Relaxation of a shock in a biased exclusion process with up to 3 particles a site

A particle hops from a site with a to a neighbour with b at rate u(a)v(b) times 9/10 to the right and 1/10 to the left, where u(1…3) = 1, 2, 1 and v(0…2) = 2, 1, 2. Detailed balance makes minus the generator similar to a symmetric H = Σhᵢ on the infinite chain. Bound Δ, the infimum of its positive spectrum over finite changes to the empty chain, the full chain and the kink that is empty on the left and full on the right.

All bounds are rounded outwards (lower ones down, upper ones up). The percentage width comes from the printed bounds, as does the percentage after “at least”, which is rounded down.

By occupations, minus the generator has these nonzero blocks on one bond:
01 10 (and 1 more with this spectrum): [[1,−1], [−9,9]]/5, eigenvalues 0, 2
02 11 20: [[4,−4,0], [−9,10,−1], [0,−36,36]]/10, characteristic polynomial x(25x² − 125x + 118), eigenvalues 0, (25 − 3√17)/10, (25 + 3√17)/10
03 12 21 30: [[1,−1,0,0], [−9,10,−1,0], [0,−9,10,−1], [0,0,−9,9]]/5, characteristic polynomial x(x − 2)(25x² − 100x + 82), eigenvalues 0, (10 − 3√2)/5, 2, (10 + 3√2)/5
13 22 31: [[1,−1,0], [−36,40,−4], [0,−9,9]]/10, characteristic polynomial x(100x² − 500x + 337), eigenvalues 0, (25 − 12√2)/10, (25 + 12√2)/10
The largest eigenvalue of any block is at most 21/5. The slowest blocks on two bonds are
001 010 100 (and 1 more with this spectrum): [[1,−1,0], [−9,10,−1], [0,−9,9]]/5, eigenvalues 0, 7/5, 13/5
002 011 020 101 110 200: [[4,−4,0,0,0,0], [−9,12,−1,−2,0,0], [0,−36,40,0,−4,0], [0,−18,0,20,−2,0], [0,0,−9,−18,28,−1], [0,0,0,0,−36,36]]/10, characteristic polynomial x(x − 2)(625x⁴ − 7500x³ + 31650x² − 54100x + 29757), eigenvalues 0, 1.04, 2, 2.70, 3.79, …
3 particles: eigenvalues 0, 0.873, 1.61, 1.69, 2.05, …
4 particles: eigenvalues 0, 0.841, 1.37, 1.69, 1.85, …
5 particles: eigenvalues 0, 0.828, 1.23, 1.26, 1.84, …
6 particles: eigenvalues 0, 0.857, 1.12, 1.55, 1.67, …
133 223 232 313 322 331: [[1,−1,0,0,0,0], [−36,42,−2,−4,0,0], [0,−18,20,0,−2,0], [0,−9,0,10,−1,0], [0,0,−18,−36,58,−4], [0,0,0,0,−9,9]]/10, eigenvalues 0, 0.739, 0.898, 1.83, 4.49, …

Upper bounds. A lone particle or hole has the band w(1 − (3/5)cos k), with w = 2, so Δ ≤ 4/5. A kink's sector has exactly one zero mode, so by min–max the second level of any truncation is at least Δ. The configurations …0033…, …001233…, …0010233…, …002133…, …0013233… give [[2,−2,0,0,0], [−18,24,−2,−2,−2], [0,−18,26,0,0], [0,−18,0,25,0], [0,−18,0,0,23]]/10, whose lowest level is about 0.0148 and whose second is at most 1.52. A droplet, a few particles in the empty chain or holes in the full one, has no zero mode, so its first level counts. It is taken up to translation, at k = 0. Keeping more and more configurations:
sector of | configurations kept | Δ ≤ | seconds, including any abandoned larger truncations
…0033… | 5, 22, 198 | 1.52, 0.820, 0.6935 | 0.5
…00133… | 7, 27, 232 | 1.10, 0.839, 0.730 | 0.5
…00233… | 7, 27, 232 | 1.18, 0.898, 0.752 | 0.5
…00200… | 3, 5, 9, 15, 31 | 1.74, 1.56, 1.52, 1.51, 1.51 | 0.03
…00300… | 6, 15, 45, 120, 496 | 1.66, 1.63, 1.63, 1.63, 1.63 | 0.8
…003100… | 10, 31, 122, 441 | 1.89, 1.69, 1.69, 1.69 | 1
…33133… | 3, 5, 9, 15, 31 | 0.704, 0.700, 0.699, 0.699, 0.699 | 0.05
…33033… | 6, 15, 45, 120, 496 | 1.35, 1.31, 1.30, 1.30, 1.30 | 1
…330233… | 10, 31, 122, 441 | 1.31, 1.26, 1.25, 1.25 | 1

Lower bounds. Let εₘ be the least nonzero level of m consecutive terms with open ends. Terms more than 1 apart commute, so their products are ≥ 0, and ‖h‖ ≤ 21/5. Squaring the block and adding its translates, as Knabe did, then gives Δ ≥ (mεₘ − 21/5)/(m − 1), which no length below makes positive. Gosset and Mozgunov's weights j(m + 1 − j) on the terms give (35/32)(ε₅ − 3/5) at m = 5. More flexibly, a semidefinite program makes Σᵢⱼhᵢhⱼ/(m − |i − j|) − γΣhᵢ/m + Y⊗1 − 1⊗Y ≥ 0 on the block, where Y acts on the excited states of m − 1 terms, within each class of strings that they connect. Over all translates Y cancels and only distant products are missing, so H² ≥ γH and Δ ≥ γ.
m | largest matrix | εₘ ≥ | particles in it | Gosset–Mozgunov | unknowns in Y | γ | seconds
2 | 12 | 0.7385 | 7 | none | 14 | 0.629 | 0.06
3 | 44 | 0.7160 | 10 | none | 258 | 0.680 | 0.3
4 | 155 | 0.7070 | 13 | none | 3918 | 0.6856 | 19
5 | 580 | 0.7029 | 16 | 0.112 | – | not run | 1

What mattered at m = 3. Each version of that inequality is limited by a worst block state (uncertified), whose products at distance 0, 1, … add up to about the best γ, in units of its energy. With Y = 0 it has 13, 43, 44% of its energy on successive terms, whereas Y forces equal shares.
version | % of its energy in the leading parts of h, by particles n on the bond | products by distance | γ
Y = 0 | n = 1: 43, n = 3: 37, n = 2: 20 | 1.601, −1.190, 0.001 | 0.411
no products beyond distance 1 | n = 4: 62, n = 5: 13, n = 3: 12, n = 1: 9, the rest: 4 | 1.186, −0.526 | 0.659
full | n = 4: 61, n = 3: 13, n = 5: 11, n = 1: 11, the rest: 4 | 1.207, −0.531, 0.005 | 0.680

So 0.6856 ≤ Δ ≤ 0.6935, a width of 1.1% of the upper bound. The sector of …0033… therefore has a level at least 13% below the lone particle's and hole's bands.